From D towards DQG, one inequality at a time: doublet MgP at 4.7 Å, (7e, 8o)

The bond is stretched from 2.33 to 4.7 Å. H is the Coulomb Hamiltonian of 7 electrons in the 8 natural orbitals of a ²B₁ CASSCF/cc-pVDZ solution, with 10 inner orbitals (6 a₁, 2 b₁, 2 b₂) kept full. This finite model is defined by its integrals in double precision, and its lower bounds say nothing about the continuum.

Orbitals (C2v labels; outer means beyond the valence shells):
1 (a₁): P 3sσ
2 (a₁): Mg 3sσ
3 (b₂), 4 (b₁): P 3pπ
5 (a₁): P 3pσ
6 (a₁): Mg 3pσ
7 (b₂), 8 (b₁): outer P dπ

The determinant Φ with occupations |22210000⟩ and unpaired spins up lies at −540.2229 hartree. E is H's lowest doublet eigenvalue, in millihartree (mEh) from there, and −E will be called the correlation energy. Starting from the D lower bound, how much does each short violated inequality of type Q or G buy?

Energy bounds are rounded outwards (lower ones down, upper ones up). The gaps and percentages that follow come from the printed numbers.

⟨H⟩ is linear in the one- and two-electron density matrices (the moments), so its minimum under conditions that every state obeys is a lower bound, here certified in interval arithmetic. The minimizing moments are called the optimum. With annihilators a, occupations n = a†a and their total N, ⟨B†B⟩ ≥ 0 for any linear combination B of monomials aa (D), a†a† (Q) or a†a (G). With S_z = S = 1/2, the sum rules are ⟨X(N↑ − 4)⟩ = ⟨X(N↓ − 3)⟩ = ⟨XS₊⟩ = 0 for X = 1 or a†a.

Full CI (588 ²B₁ functions) gives a state Ψ with the leading weights |22210000⟩ 0.476, |22012000⟩ 0.459, |12111010⟩ 0.019, |20210200⟩ 0.018, |20012200⟩ 0.017, |12021001⟩ 0.0026 and occupations 1.971, 1.925, 1.017, 0.999, 0.981, 0.074, 0.022, 0.009. With such a weight, Φ may lie well above the Hartree–Fock determinant, which would make relative gaps look smaller. Another doublet lies at most about 0.13 mEh higher, so an optimum may resemble a mixture of states more than Ψ. Ψ proves E ≤ −72.3 and is numerically exact, so a lower bound's gap to that is its own slack. D gives E ≥ −2170.3, a gap of 2902% of the correlation energy, and DQG gives E ≥ −95.5 (32%, in 0.6 s). Each step below finds a few monomials that expose a violation in the last optimum, imposes the condition on all their combinations (a small block of its matrix), and minimizes again. Progress is given as a share of the way from D to DQG. Moments are uncertified, and those of the D optimum include the occupations 3.449, 3.453, 0.000, 0.000, 0.060, 0.037, 0.000, 0.000.

Step 1. The optimum violates G on orbitals 1 [P 3sσ] and 2 [Mg 3sσ]. For B = a†₂↑a₁↓, B†B = n₁↓(1−n₂↑) = n₁↓ − n₁↓n₂↑ has the mean 0.037 in Ψ, but −4.359 in that optimum. Then E ≥ −1960.2, up by 210.1, and 10% of the way.

Step 2. The optimum violates G on orbitals 1 [P 3sσ] and 2 [Mg 3sσ]. For B = a†₁↑a₂↓, B†B = (1−n₁↑)n₂↓ = n₂↓ − n₁↑n₂↓ has the mean 0.012 in Ψ, but −4.357 in that optimum. Then E ≥ −1732.3, up by 227.9, and 21% of the way.

Step 3. The optimum violates G on orbitals 1 [P 3sσ] and 6 [Mg 3pσ]. For B = a†₁↑a₆↓, B†B = (1−n₁↑)n₆↓ = n₆↓ − n₁↑n₆↓ has the rounded mean 0.000 in Ψ, but −4.291 in that optimum. Then E ≥ −1513.0, up by 219.3, and 32% of the way.

Step 4. The optimum violates G on orbital 1 [P 3sσ]. For B = a†₁↑a₁↓, B†B = (1−n₁↑)n₁↓ = n₁↓ − n₁↑n₁↓ has the mean 0.010 in Ψ, but −1.823 in that optimum. Then E ≥ −1439.4, up by 73.6, and 35% of the way.

Step 5. The optimum violates G on orbitals 2 [Mg 3sσ] and 5 [P 3pσ]. For B = a†₅↑a₂↓, B†B = n₂↓(1−n₅↑) = n₂↓ − n₂↓n₅↑ has the mean 0.491 in Ψ, but −1.868 in that optimum. Then E ≥ −1423.8, up by 15.6, and 36% of the way.

Step 6. The optimum violates G on orbitals 1 [P 3sσ] and 6 [Mg 3pσ]. For B = a†₁↓a₆↑, B†B = (1−n₁↓)n₆↑ = n₆↑ − n₁↓n₆↑ has the mean 0.001 in Ψ, but −1.737 in that optimum. Then E ≥ −1196.4, up by 227.4, and 47% of the way.

Step 7. The optimum violates G on orbitals 1 [P 3sσ] and 5 [P 3pσ]. For B = a†₅↑a₁↑, B†B = n₁↑(1−n₅↑) = n₁↑ − n₁↑n₅↑ has the mean 0.508 in Ψ, but −1.685 in that optimum. Then E ≥ −1178.6, up by 17.8, and 48% of the way.

Step 8. The optimum violates G on orbitals 1 [P 3sσ], 2 [Mg 3sσ] and 5 [P 3pσ]. Take B₁ = a†₂↓a₅↑ and B₂ = a†₂↓a₁↑.
rounded mean of | Ψ | after step 7
B₁†B₁ = (1−n₂↓)n₅↑ = n₅↑ − n₂↓n₅↑ | 0.018 | −0.042
B₂†B₂ = n₁↑(1−n₂↓) = n₁↑ − n₁↑n₂↓ | 0.037 | −0.178
B₁†B₂ = (1 − n₂↓)a†₅↑a₁↑ | 0.000 | −0.974
The last column's −0.178 for B₂ is already impossible, and the cross term makes it worse. For B = B₁ + B₂, ⟨B†B⟩ = −0.042 − 0.178 − 2×0.974 = −2.168, against 0.055 in Ψ. Then E ≥ −1160.9, up by 17.7, and 49% of the way.

Step 9. The optimum violates G on orbitals 2 [Mg 3sσ] and 4 [P 3pπ]. For B = a†₂↓a₄↑, B†B = (1−n₂↓)n₄↑ = n₄↑ − n₂↓n₄↑ has the mean 0.037 in Ψ, but −1.050 in that optimum. Then E ≥ −1160.1, up by 0.8, and 49% of the way.

Step 10. The optimum violates G on orbitals 1 [P 3sσ] and 5 [P 3pσ]. For B = a†₁↓a₅↑, B†B = (1−n₁↓)n₅↑ = n₅↑ − n₁↓n₅↑ has the mean 0.004 in Ψ, but −1.043 in that optimum. Then E ≥ −1132.3, up by 27.8, and 50% of the way.

Some later steps, taken in the same way:
step | type | the block's lowest eigenvalue | E ≥ | of the way | gap over −E
15 | G | −1.1 | −993.2 | 57% | 1274%
20 | G | −0.63 | −964.9 | 58% | 1235%
30 | Q | −0.53 | −916.0 | 60% | 1167%
40 | G | −0.45 | −864.3 | 63% | 1095%

At step 10, withdrawing the block of step 1, 2, 3, 4, 5, 6, 7, 8, 9 or 10 would cost 409.1, 130.9, 285.9, 362.7, under 0.1, 278.5, 7.8, 27.3, 0.5 or 27.8 mEh. After step 40, the whole matrices still have an eigenvalue of −0.84 in Q and −1.9 in G.